Boundary terms in a cluster bound for the extended Hubbard model of polyfuran

An infinite chain of C4H2O units is modelled by one π orbital on each of the sites A, B, C, D (carbon); E (two-coordinate oxygen). Each cell's bonds, with the far end's cell offset in brackets, are of four types:
  α: A–B, C–D, with t = 2.6
  β: B–C, with t = 2.2
  γ: D–A(1), with t = 2.2
  δ: A–E, D–E, with t = 1.8
Coordination numbers are 3 for A and D, and 2 for B, C and E.

  H = Σ_bonds [−t T_ij + V q_i q_j] + Σ_sites [(U/2) q_i² + ε q_i],

with T_ij = Σ_σ (c†_iσ c_jσ + h.c.) and q_i = n_i − Z_i. Here V = 3 and U = 8; ε = 0, Z = 1 on A, B, C and D; ε = −2, Z = 2 on E. Energies are in eV. There are n = 6/5 electrons per site, or 6 per cell, and e is the ground-state energy per site.

Take the clusters I = C0 D0 E0 A1 and II = A0 B0 C0 D0, with sites numbered 1 to 4 in that order. Sites are named by position, so B1 is site B of cell 1. Which equalities between the means of equivalent operators raise their lower bound on e most, starting from equal weights?

Bounds are rounded outwards (lower ones down, upper ones up). Gaps and percentages come from the printed numbers.

Averaging a ground state over the lattice's symmetries keeps its energy and gives equivalent terms equal means. The equivalent sites are A ~ D and B ~ C. So if a cluster operator h has the same total coefficient, for each type of term, as one cell of H − μ Σ q_i, then 5e = ⟨h⟩, which is at least the lowest level λ of h over all sectors of particle number and Sᶻ. Each bound has its own best μ, and a cluster's means refer to a mixture of the lowest states of h with the right density. Cluster I has the bonds α 12, γ 24, δ 23. Cluster II has the bonds α 12 34, β 23. Equal weights on all their symmetric copies give
  h on I = −2.6 T_12 − 2.2 T_24 − 3.6 T_23 + (8/3)(q_2² + q_4²) + 4(q_1² + q_3²) + 3(q_1 q_2 + q_2 q_4) + 6 q_2 q_3 − 2 q_3 − μ[(q_1 + q_3) + (2/3)(q_2 + q_4)],
  h on II = −1.3(T_12 + T_34) − 2.2 T_23 + (4/3)(q_1² + q_4²) + 2(q_2² + q_3²) + 1.5(q_1 q_2 + q_3 q_4) + 3 q_2 q_3 − μ[(1/3)(q_1 + q_4) + 0.5(q_2 + q_3)],
and, adding the two λ, e ≥ −2.3918 at μ ≈ 2.50. The largest sector has 36 states. Some of the means that should agree are (uncertified)
  q_2² in I 0.446, q_4² in I 0.211, q_1² in II 0.307;
  q_1² in I 0.247, q_2² in II 0.453;
  T_12 in I 1.268, T_12 in II 1.352;
  q_1 q_2 in I −0.183, q_1 q_2 in II −0.228;
  q_2 in I −0.020, q_4 in I 0.063, q_1 in II −0.029;
  q_1 in I 0.122, q_2 in II 0.029.

Upper bounds come from trial states. Uncorrelated sites, filled at random so as to minimize just the on-site terms, have energy 0. A Hartree–Fock state (local spins up to 0.17, hardly any net spin) gives e ≤ −1.6138. Matrix-product states of bond dimension 16, 40 and 100 give e ≤ −1.7961, −1.8040 and −1.8043. A gap is the distance from a lower bound to −1.8043, relative to the energy 1.8043 gained over the uncorrelated sites.

If operators F and G are equivalent in the lattice, a multiple of F − G may be added to h, and the best one forces ⟨F⟩ = ⟨G⟩. Below, operators are averaged over the permutations generated by (1 4)(2 3) in II. We write X_ij = Σ_σ (c†_iσ c_jσ + h.c.)(n_i,−σ − ½). For the five types of operator whose means disagree most, among simple ones on up to three orbitals, imposing just the most violated relation gives
  q_2² in I − q_4² in I, with mean 0.235: e ≥ −2.3196;
  q_2² in II − q_1² in I, with mean 0.206: e ≥ −2.3438;
  X_12 in I − X_21 in II, with mean 0.144: e ≥ −2.3791;
  X_42 in I − X_24 in I, with mean 0.120: e ≥ −2.3880;
  q_4 in I − q_1 in II, with mean 0.092: e ≥ −2.3852.
Each step below makes such trials and keeps the best, reoptimizing all coefficients. An arrow is a translation, and ~ another symmetry.
step | F | G | their sites | ⟨F⟩, ⟨G⟩ before | both after | lower bound | its rise as a share of the starting gap
1 | q_2² in I | q_4² in I | D0 ~ A1 | 0.446, 0.211 | 0.421 | −2.3196 | 12%
2 | q_2² in II | q_1² in I | B0 ~ C0 | 0.452, 0.169 | 0.354 | −2.2340 | 15%
3 | q_4² in I | q_1² in II | A1 → A0 | 0.444, 0.245 | 0.403 | −2.1971 | 6.3%
4 | q_1 in I | q_2 in II | C0 ~ B0 | 0.107, −0.0005 | 0.032 | −2.1893 | 1.3%
5 | q_4 in I | q_1 in II | A1 → A0 | 0.169, −0.032 | 0.025 | −2.1652 | 4.1%
6 | q_1² q_2² in II | q_1² q_2² in I | A0 B0 ~ C0 D0 | 0.252, 0.227 | 0.240 | −2.1630 | 0.4%
7 | X_42 in I | X_24 in I | A1 D0 ~ D0 A1 | 0.033, 0.004 | 0.016 | −2.1626 | 0.1%
8 | q_2 in I | q_4 in I | D0 ~ A1 | 0.036, 0.021 | 0.029 | −2.1624 | 0.03%
9 | q_1 q_2² in I | q_2 q_1² in II | C0 D0 ~ B0 A0 | 0.019, 0.009 | 0.014 | −2.1616 | 0.1%

At step 2 the largest mismatch, 0.435 between Y_12 in II and Y_12 in I (with Y_ij = Σ_σ (c†_iσ c_jσ + h.c.)(n_i,−σ − n_j,−σ)²), would have gained 0.0195, against 0.0856 for the one kept. Steps 6, 7 and 9 bring in operators that h did not contain. Rounded to three decimals, the final certificate, at μ = 1.131, adds to h
  4.234(q_2² in I − q_4² in I) + 2.613(q_2² in II − q_1² in I) + 1.919(q_4² in I − q_1² in II) + 0.767(q_1 in I − q_2 in II) + 0.959(q_4 in I − q_1 in II) + 0.938(q_1² q_2² in II − q_1² q_2² in I) + 0.352(X_42 in I − X_24 in I) + 0.54(q_2 in I − q_4 in I) + 0.894(q_1 q_2² in I − q_2 q_1² in II).
With 0, 1, 2, … electrons the lowest levels are about 47.98, 21.69, 2.85, −3.53, −6.070, −6.070, −6.070, −0.85, 13.68 on I; 18.80, 6.73, −0.92, −3.21, −4.738, −4.738, −4.40, 0.51, 9.79 on II. The proved minima give e ≥ [−6.0702 − 4.7379]/5 ≥ −2.1617. Keeping more decimals of the minima gives −2.1616.

Optimizing the weights of H's terms imposes 8 relations and gives −2.1631. Whole families, with S_i the spin at i and P_ij = c†_i↑ c†_i↓ c_j↓ c_j↑ + h.c., add to that:
family | more relations | lower bound | share of that gap closed
+ X_ij | 3 | −2.1621 | 0.3%
+ S_i·S_j | 1 | −2.1623 | 0.2%
+ Y_ij | 1 | −2.1624 | 0.2%
+ q_i q_j² | 3 | −2.1625 | 0.2%
+ q_i² q_j² | 1 | −2.1627 | 0.1%
+ the families on up to two orbitals together | 10 | −2.1603 | 0.8%
The single families' largest mismatches at the optimized weights are X_42 in I 0.032 against X_24 in I 0.005; S_1·S_2 in I −0.263 against S_1·S_2 in II −0.278; Y_12 in II 1.126 against Y_12 in I 1.107; q_4 q_2² in I 0.013 against q_2 q_4² in I 0.00002; q_1² q_2² in II 0.242 against q_1² q_2² in I 0.237.
The family P_ij, with one relation, gains next to nothing alone and has no row. The last row took 0.2 s from a warm start, and the nine chosen relations reach 99.4% of its gain over their starting point.

The gap 0.3560 of the best bound splits among the terms of H by the difference of their uncertified means:
term | coefficient per site | mean in the bound | in the best trial state | part of the gap
q_i² on A and D | 1.6 | 0.4014 | 0.3645 | −0.0590
q_i² on B and C | 1.6 | 0.3851 | 0.3554 | −0.0475
q_i² on E | 0.8 | 0.1277 | 0.1286 | 0.0007
q_i on E | −0.4 | −0.1236 | −0.1243 | 0.0003
T_ij on α bonds | −1.04 | 1.3884 | 1.5338 | −0.1512
q_i q_j on α bonds | 1.2 | −0.2248 | −0.2387 | −0.0167
T_ij on β bonds | −0.44 | 1.2738 | 0.8407 | 0.1906
q_i q_j on β bonds | 0.6 | −0.1994 | −0.1165 | 0.0497
T_ij on γ bonds | −0.44 | 1.1207 | 0.6415 | 0.2108
q_i q_j on γ bonds | 0.6 | −0.1800 | −0.0879 | 0.0553
T_ij on δ bonds | −0.72 | 0.6865 | 0.5386 | 0.1065
q_i q_j on δ bonds | 1.2 | −0.0676 | −0.0540 | 0.0163
These approximate parts add up to 0.3558.

Result: −2.1603 ≤ e ≤ −1.8043 eV, a gap of 20%. The lower bound comes from adding the families on up to two orbitals together, by a separate certificate that is not shown. The best mean-field energy found, −1.6138, is too high by 0.1905 to 0.5465.